Choosing moments to bound the energy of a square pyramid in the Hubbard model

The five sites have one orbital each, and the eight bonds are 1–2–3–4–5, 1–4, 1–5, 2–5 and 3–5. The Hamiltonian is H = −t Σ hᵢⱼ + U Σ nᵢ↑nᵢ↓, where hᵢⱼ = Σσ (c†ᵢσ cⱼσ + h.c.) hops along a bond. Here t = 1 and U = 4, so energies are in units of t.

E₀ is the lowest energy of this finite lattice model with five electrons. Which of 10 families of constraints raise a lower bound on it most cheaply?

Bounds are rounded outwards (lower ones down, upper ones up, after a tiny safety margin that can shift even round values). Unless stated otherwise, gaps and percentages come from the printed numbers.

The one-electron levels are −3.236, 0 (twice), 1.236 and 2, so five free electrons leave an open shell, with three in the two orbitals at 0, at a total of −6.47. With the interaction, the best determinant found gives E₀ ≤ −2.5699, and a numerical eigenvector of spin 1/2 over 100 determinants gives E₀ ≤ −2.8576. Their difference, 0.2877, serves as the correlation energy.

A ground state chosen with total Sᶻ = ½ makes the matrix ⟨A†B⟩ positive semidefinite for A, B in any list of operators, and has ⟨A†(Σnᵢ − 5)⟩ = ⟨A†(Sᶻ − ½)⟩ = 0, so the least ⟨H⟩ under these conditions is a lower bound. The first list has 1, cᵢσ, nᵢ, nᵢ↑nᵢ↓, cᵢ↑cᵢ↓, the spins Sᵢ and their adjoints. Operators that lead to an impossible sector are set to annihilate the state. Averaging over the eight permutations of the sites that preserve H leaves 39 unknown moments, and the bound is −6.0001. No state has the optimal moments found. They make site 5 empty, single and double with probabilities p₀ = 0.000, p₁ = 1.000 and p₂ = 0.000, for which Cauchy–Schwarz limits √(⟨h₁₅⟩² + ⟨h₂₅⟩² + ⟨h₃₅⟩² + ⟨h₄₅⟩²) to √(8p₁)(√p₀ + √p₂) = 0.00, yet they have √(1.000² + 1.000² + 1.000² + 1.000²) = 2.00.

At site 1 the equations of motion are
  [c₁↑, H] = −c₂↑ − c₄↑ − c₅↑ + 4n₁↓c₁↑,
  [n₁↓c₁↑, H] = 4n₁↓c₁↑ − (n₁↓c₂↑ − S⁻₁c₂↓ + c†₂↓c₁↑c₁↓) − (n₁↓c₄↑ − S⁻₁c₄↓ + c†₄↓c₁↑c₁↓) − (n₁↓c₅↑ − S⁻₁c₅↓ + c†₅↓c₁↑c₁↓).
They suggest some of these 10 candidates, each taken together with adjoints, spin-rotated images and i ↔ j:
- Hubbard operators: nᵢ↓cᵢ↑ on the 5 sites
- hops: Σσ c†ᵢσ cⱼσ on the 8 bonds
- singlet pairs: cᵢ↑cⱼ↓ − cᵢ↓cⱼ↑ on the 8 bonds
- spin-dressed electrons: Sᶻᵢcⱼ↑ + S⁻ᵢcⱼ↓ on the 8 bonds
- pair-dressed holes: c†ⱼ↓cᵢ↑cᵢ↓ on the 8 bonds
- exchange operators: Sᵢ·Sⱼ on the 8 bonds
- spin-dressed Hubbard operators: Sᶻᵢ(nⱼ↓ − ½)cⱼ↑ + S⁻ᵢ(nⱼ↑ − ½)cⱼ↓ on the 8 bonds
- distant spin dressings: Sᶻᵢcₖ↑ + S⁻ᵢcₖ↓ on the 2 pairs i, k two bonds apart
- two-site density matrices: ρ ⪰ 0 on the 8 bonds
- three-site density matrices: ρ ⪰ 0 on the 10 connected triples

Each round tries every candidate left. The table gives the share of the remaining gap that it closes, and in brackets the moments that it adds. Of those that close at least 2% and a third of the round's largest share, the best per added moment is kept. A row ends when its family is kept. We stop after six rounds. Figures for sets whose bounds aren't printed use unrounded values.

candidate | round 1 | round 2 | round 3 | round 4 | round 5 | round 6
Hubbard operators | 67% (14)
hops | 37% (30) | 0% (24) | 2% (24) | 1% (14) | 3% (14) | 8% (4)
singlet pairs | 46% (13) | 4% (10) | 10% (10) | 0% (10) | 0% (10) | 1% (2)
spin-dressed electrons | 0% (63) | 56% (64) | 68% (74)
pair-dressed holes | 28% (51) | 8% (59) | 4% (69) | 30% (75) | 14% (102) | 27% (50)
exchange operators | 0% (16) | 0% (16) | 0% (16) | 1% (8) | 5% (2) | 7% (2)
spin-dressed Hubbard operators | 0% (72) | 11% (64) | 10% (82) | 34% (79)
distant spin dressings | 0% (10) | 30% (10)
two-site density matrices | 36% (10) | 15% (0) | 15% (0) | <0.1% (0) | 10% (0) | 0% (0)
three-site density matrices | 67% (302) | 67% (288) | 63% (280) | 65% (222) | 75% (179)

round | added | moments | largest block | seconds for the kept set | E₀ ≥ | gap/correlation energy
1 | Hubbard operators | 53 | 5 | 0.06 | −3.9075 | 365%
2 | distant spin dressings | 63 | 5 | 0.06 | −3.5918 | 255%
3 | spin-dressed electrons | 137 | 9 | 0.1 | −3.0914 | 81%
4 | spin-dressed Hubbard operators | 216 | 13 | 0.3 | −3.0113 | 53%
5 | three-site density matrices | 395 | 13 | 0.9 | −2.8965 | 14%
6 | pair-dressed holes | 445 | 17 | 1.2 | −2.8861 | 9.9%

The spin-dressed electrons work together with the Hubbard operators: they raise the bound by under 0.001 in round 1, but by 0.588 in round 2. Once the Hubbard operators are in, the gain from singlet pairs falls from 1.435 to 0.047. Leaving one family out of the final set multiplies its gap by 13 (Hubbard operators), 2.2 (distant spin dressings), 5.4 (spin-dressed electrons), 1.90 (spin-dressed Hubbard operators), 4.6 (three-site density matrices) and 1.36 (pair-dressed holes).

Here are some uncertified moments of the optima found, beside the symmetry-averaged trial state's. Spin correlations are left out where the energy needn't fix them yet.

moment | round 1 | round 2 | round 6 | trial state
⟨n₁⟩ | 1.008 | 1.006 | 0.994 | 0.974
⟨n₅⟩ | 0.970 | 0.977 | 1.026 | 1.103
⟨n₁↑n₁↓⟩ | 0.074 | 0.069 | 0.083 | 0.069
⟨n₅↑n₅↓⟩ | 0.086 | 0.077 | 0.103 | 0.114
⟨h₁₂⟩ | 0.670 | 0.595 | 0.675 | 0.758
⟨h₁₅⟩ | 0.690 | 0.656 | 0.482 | 0.344
⟨S₁·S₂⟩ | – | – | −0.265 | −0.387
⟨S₁·S₅⟩ | – | – | −0.067 | −0.001

With the multipliers checked in interval arithmetic, the families kept give −2.8861 ≤ E₀ ≤ −2.8576. For other values of U, here is the bracket with the first list and Hubbard operators, and the share of it that one more family closes.

U | −8 | −2 | 1 | 2 | 8 | 16
E₀ ≤ | −19.573 | −9.223 | −5.291 | −4.264 | −1.785 | −0.969
E₀ ≥ | −20.670 | −9.562 | −5.451 | −4.817 | −2.737 | −1.600
hops | 0% | 0% | 0% | 0% | 0% | 0%
singlet pairs | 0% | 0% | 0% | 2% | 4% | 2%
spin-dressed electrons | 8% | 7% | 35% | 47% | 74% | 79%
pair-dressed holes | 18% | 16% | 4% | 8% | 7% | 6%
exchange operators | 0% | 0% | 0% | 0% | 0% | 0%
spin-dressed Hubbard operators | 3% | 1% | 1% | 9% | 26% | 64%
distant spin dressings | 11% | 25% | 52% | 46% | 17% | 7%
two-site density matrices | 14% | 7% | 3% | 13% | 19% | 22%
three-site density matrices | 57% | 63% | 75% | 71% | 75% | 76%